Bounds on the charge dispersion of a superconducting island with Josephson energy −20 cos φ − 5 cos 2φ + 1.6 cos 4φ

A superconducting island has H = 4(n − g)² + V in units of its charging energy e²/2C, with V = −20 cos φ − 5 cos 2φ + 1.6 cos 4φ. The phase φ has period 2π, and n = −i d/dφ counts Cooper pairs, with no cut-off. The offset charge is g. V has a local minimum of −23.4 at φ = 0; a local maximum of 16.6 at φ = π. Bound the charge dispersion, Δ, which is the ground energy at g = ½ minus that at g = 0.

Bounds, including derived ones, are rounded outwards (lower ones down, upper ones up). Percentages and the relative width of Δ's interval come from the printed numbers.

Gauging g away makes ψ periodic at g = 0 and antiperiodic at g = ½. Let E₀ be the lowest periodic level, and E₊ and E₋ the lowest even and odd antiperiodic ones, so that Δ = min(E₊, E₋) − E₀. In z = cos φ, V = 12.8z⁴ − 22.8z² − 20z + 6.6. Each of these states has the sign of a known function G, so μₜ = ∫zᵗ Gψ dφ are moments of a positive measure (Handy and Bessis). Write (H − E)Gh = GR, with primes for d/dz. Then ∫GRψ = 0 for h = zᵗ is their recursion, and their Hankel minors are nonnegative.
For E₀, with G = 1 and μ₀ = 1:
  R = (4z² − 4)h″ + 4zh′ + (12.8z⁴ − 22.8z² − 20z + 6.6 − E)h
  12.8μₜ₊₄ − 22.8μₜ₊₂ − 20μₜ₊₁ + [0.2(20t² + 33) − E]μₜ − 4t(t − 1)μₜ₋₂ = 0
  μ₄ = (−33 + 5E + 100μ₁ + 114μ₂)/64
  μ₅ = (−53μ₁ + 5Eμ₁ + 100μ₂ + 114μ₃)/64
  μ₆ = (−601 + 285E + 5700μ₁ + 2882μ₂ + 160Eμ₂ + 3200μ₃)/2048
  μ₂μ₄ − μ₃² = (−33μ₂ + 5Eμ₂ + 100μ₁μ₂ + 114μ₂² − 64μ₃²)/64 ≥ 0
For E₊, with G = cos(φ/2) and μ₀ = 1:
  R = (4z² − 4)h″ + (8z − 4)h′ + (12.8z⁴ − 22.8z² − 20z + 7.6 − E)h
  12.8μₜ₊₄ − 22.8μₜ₊₂ − 20μₜ₊₁ + [0.4(10t² + 10t + 19) − E]μₜ − 4tμₜ₋₁ − 4t(t − 1)μₜ₋₂ = 0
  μ₄ = (−38 + 5E + 100μ₁ + 114μ₂)/64
  μ₅ = (20 − 78μ₁ + 5Eμ₁ + 100μ₂ + 114μ₃)/64
  μ₆ = (−886 + 285E + 6980μ₁ + 1442μ₂ + 160Eμ₂ + 3200μ₃)/2048
  μ₂μ₄ − μ₃² = (−38μ₂ + 5Eμ₂ + 100μ₁μ₂ + 114μ₂² − 64μ₃²)/64 ≥ 0
For E₋, with G = sin(φ/2) and μ₀ = 1:
  R = (4z² − 4)h″ + (8z + 4)h′ + (12.8z⁴ − 22.8z² − 20z + 7.6 − E)h
  12.8μₜ₊₄ − 22.8μₜ₊₂ − 20μₜ₊₁ + [0.4(10t² + 10t + 19) − E]μₜ + 4tμₜ₋₁ − 4t(t − 1)μₜ₋₂ = 0
  μ₄ = (−38 + 5E + 100μ₁ + 114μ₂)/64
  μ₅ = (−20 − 78μ₁ + 5Eμ₁ + 100μ₂ + 114μ₃)/64
  μ₆ = (−886 + 285E + 4420μ₁ + 1442μ₂ + 160Eμ₂ + 3200μ₃)/2048
  μ₂μ₄ − μ₃² = (−38μ₂ + 5Eμ₂ + 100μ₁μ₂ + 114μ₂² − 64μ₃²)/64 ≥ 0

An h with R > 0 contradicts this, and so excludes E. For G = 1 and E = −16,
  h = −z⁴ − 100z³ − 100z² − 110z − 23
  h′ = −4z³ − 300z² − 200z − 110
  h″ = −12z² − 600z − 200
  R = −12.8z⁸ − 1280z⁷ − 1257.2z⁶ + 892z⁵ + 3899z⁴ − 1352z³ − 1087.6z² − 66z + 280.2
R is positive for −1 < z < 1. Here h changes sign at z ≈ −0.252. Kept only where h < 0, so that hR < 0, the test function is a trial state of energy below E, so E₀ < −16.
For G = cos(φ/2) and E = −17.1,
  h = z² + 0.42
  h′ = 2z
  h″ = 2
  R = 12.8z⁶ − 17.424z⁴ − 20z³ + 39.124z² − 16.4z + 2.374
R is positive for −1 < z < 1, with minimum 0.095 at z ≈ 0.901. As h > 0 too, the local energy E + R/h exceeds E, and E₊ > −17.1 (Barta).
The table has the best bounds found as more moments are used, each with an exactly checked h. Diagonalization guides the search for E.

moments up to | E₀ | E₊ | E₋ | Δ | seconds
z⁴ | [−23.5, 16.8] | [−22.5, 17.7] | [−22.6, 17.7] | ≤ 41.2 | 0.09
z⁶ | [−17.5, −12.2] | [−16.96, −14.6] | [−6.9, 7.1] | ≤ 2.9 | 0.1
z⁸ | [−16.84, −16.18] | [−16.78, −16.28] | [−2.46, −1.5] | ≤ 0.56 | 0.1
z¹⁰ | [−16.542, −16.474] | [−16.523, −16.496] | [−2.27, −2.02] | ≤ 0.046 | 0.1
z¹² | [−16.5090, −16.5065] | [−16.5086, −16.5065] | [−2.1670, −2.1643] | ≤ 0.0025 | 0.2
z¹⁶ | [−16.5077667, −16.5077640] | [−16.5076092, −16.5076061] | [−2.1655278, −2.1655206] | [0.0001548, 0.0001606] | 0.3
z²⁰ | [−16.507765351, −16.507765348] | [−16.507607595, −16.507607592] | [−2.165524242, −2.165524228] | [0.000157753, 0.000157759] | 0.4

The last interval for Δ has a width of 3.8×10⁻⁵ times its midpoint. At g = ½ the ground state is even about φ = 0 in this gauge, and the first excitation energy lies in [14.342083350, 14.342083367].

The same method gives Δ as the capacitance is scaled, with V and the unit of energy kept. The factors 2 and 3 were not tried, as diagonalization gives too small a Δ there. The semiclassical estimate is 2ω exp(−S)/√(eπ), where ω is a well's harmonic quantum and S the action under the barrier at ω/2 above the minimum.

factor | Δ | ω | S | estimate | against the nearer bound
0.5 | [0.0114285, 0.0114325] | 15.18 | 7.702 | 0.00470 | 59% below
1 | [0.000157753, 0.000157759] | 10.73 | 11.616 | 6.62×10⁻⁵ | 58% below